Exactly solvable pieces for the SU(4) Heisenberg model on the columnar dimer square lattice, J = (1/2, 1, 1/4)

SU(4) spins, each with four colours, sit on the infinite columnar dimer square lattice. Its 2D cell has two sites (A1, A2), and A2(−1,0) is A2 shifted by (−1,0) cells. Each cell's four bonds form three symmetry classes:
class 1, J₁ = 1/2: A1–A2 (making dimers)
class 2, J₂ = 1: A1–A2(−1,0) (making dimers)
class 3, J₃ = 1/4: A1–A1(0,1), A2–A2(0,1) (making chains)
H = Σ J Pᵢⱼ counts each bond once, and Pᵢⱼ swaps two sites' colours. Bound the ground-state energy per site, e.

Decimal bounds are rounded outwards (lower ones down, upper ones up). Gaps and percentages come from the printed numbers.

Let pₖ be the mean of ⟨P⟩ over class k. The classes have 1/2, 1/2 and 1 bonds per site, so e = (1/4)p₁ + (1/2)p₂ + (1/4)p₃. An operator inequality on a small piece, averaged over its symmetry copies, constrains p₁, p₂ and p₃ in any state. Minimizing e under such constraints gives a lower bound. A piece's sites are numbered as listed. The sum C of all swaps within a set equals Σ (column − row) over the boxes of its Young diagram, which has at most four rows, and subsets' diagrams combine by the Littlewood–Richardson rule. Diagrams are given by row lengths, in the order of the C terms.

Single bonds allow −1 ≤ p₁, p₂, p₃ ≤ 1, so e ≥ −1, with the optimum p = (−1, −1, −1).

Stars.
(a) On the four-arm star {A1, A2, A1(0,1), A1(0,−1), A2(−1,0)}, P₁₂+P₁₃+P₁₄+P₁₅ = C(1…5) − C(2…5) has minimum −3, at [2,1³] [2,1,1] (C = −5, −2), and next −2, for example at [2,2,1] [2,2] (C = −2, 0). Its bonds 1–2 (class 1), 1–5 (class 2) and 1–3, 1–4 (class 3) give p₁ + p₂ + 2p₃ ≥ −3, which the last optimum's −4 violates.
By p₁ ≥ −1, p₂ ≥ −1 and (a), e = (1/8)p₁ + (3/8)p₂ + (1/8)(p₁ + p₂ + 2p₃) ≥ −1/8 − 3/8 − 3/8 = −7/8, now at p = (−1, −1, −1/2).

Complete multipartite pieces gain nothing, as p = (−1, −1, −1/2) still satisfies both inequalities kept for these pieces: 2p₁ + 2p₃ ≥ −4, from equal weights on the square {A1, A2(0,1), A2, A1(0,1)} (opposite corners first); and 2p₂ + 2p₃ ≥ −4, from equal weights on the square {A1, A2(−1,1), A1(0,1), A2(−1,0)} (opposite corners first).

Trial states give upper bounds.
A group of n sites, antisymmetrized in n colours, has P = −1 inside. Between groups of n and m sites with s colours in common, ⟨P⟩ = s/(nm).
Colour {A1, A2(−1,0)} with 1,2 and {A2, A1(1,0)} with 3,4, and repeat by (1,1) and (0,2). Then p₁ = 0, p₂ = −1 and p₃ = 0, so e ≤ −1/2 = −0.5.
Colour {A1, A2, A1(1,0), A2(−1,0)} with 1,2,3,4, and repeat by (1,1) and (0,2). Then p₁ = (−1 + 1/4)/2 = −3/8, p₂ = −1 and p₃ = 1/4, so e ≤ −17/32 = −0.53125.
Random colours have e = 1/4, and the second state gains 25/32 on that.

Each row keeps the pieces above it, except in the last column. Gaps run from the exact fractions above to the −17/32 of the second state, relative to that gain.
pieces added | inequalities kept for these pieces (the strongest for each left side) | e ≥ | gap | e ≥ from these and single bonds
single bonds | 6 | −1.0000 | 60% | −1.0000
stars | 8 | −0.8750 | 44% | −0.8750
complete multipartite pieces | 2 | −0.8750 | 44% | −1.0000
Of the inequalities kept in all rows together, seven aren't printed above, as no bound in the table needs them.

So −0.8750 ≤ e ≤ −0.5312. The second state leaves slack 5/8 in p₁ ≥ −1, 0 in p₂ ≥ −1 and 17/8 in (a). Multiplied by 1/8, 3/8 and 1/8, that is 23%, 0% and 77% of the gap of 11/32. With e ≤ −17/32, single bonds and the lettered inequalities force p₁ ≤ 0.875; p₂ ≤ −0.083; p₃ ≤ 0.875. Separable pairs have p₂ ≥ 0, so there are entangled bonds in class 2.

With unweighted pieces alone, the bound depends on the number of colours as follows:
colours | inequalities that decide | e ≥
2 | p₁ + p₂ ≥ −1 (two-arm star); p₂ + p₃ ≥ −1 (two-arm star) | −1/2
3 | p₂ ≥ −1 (bond); p₁ + p₂ + p₃ ≥ −2 (three-arm star) | −3/4
4 | p₁ ≥ −1 (bond); p₂ ≥ −1 (bond); p₁ + p₂ + 2p₃ ≥ −3 (four-arm star) | −7/8
5, 6 or 8 | p₁ ≥ −1 (bond); p₂ ≥ −1 (bond); p₃ ≥ −1 (bond) | −1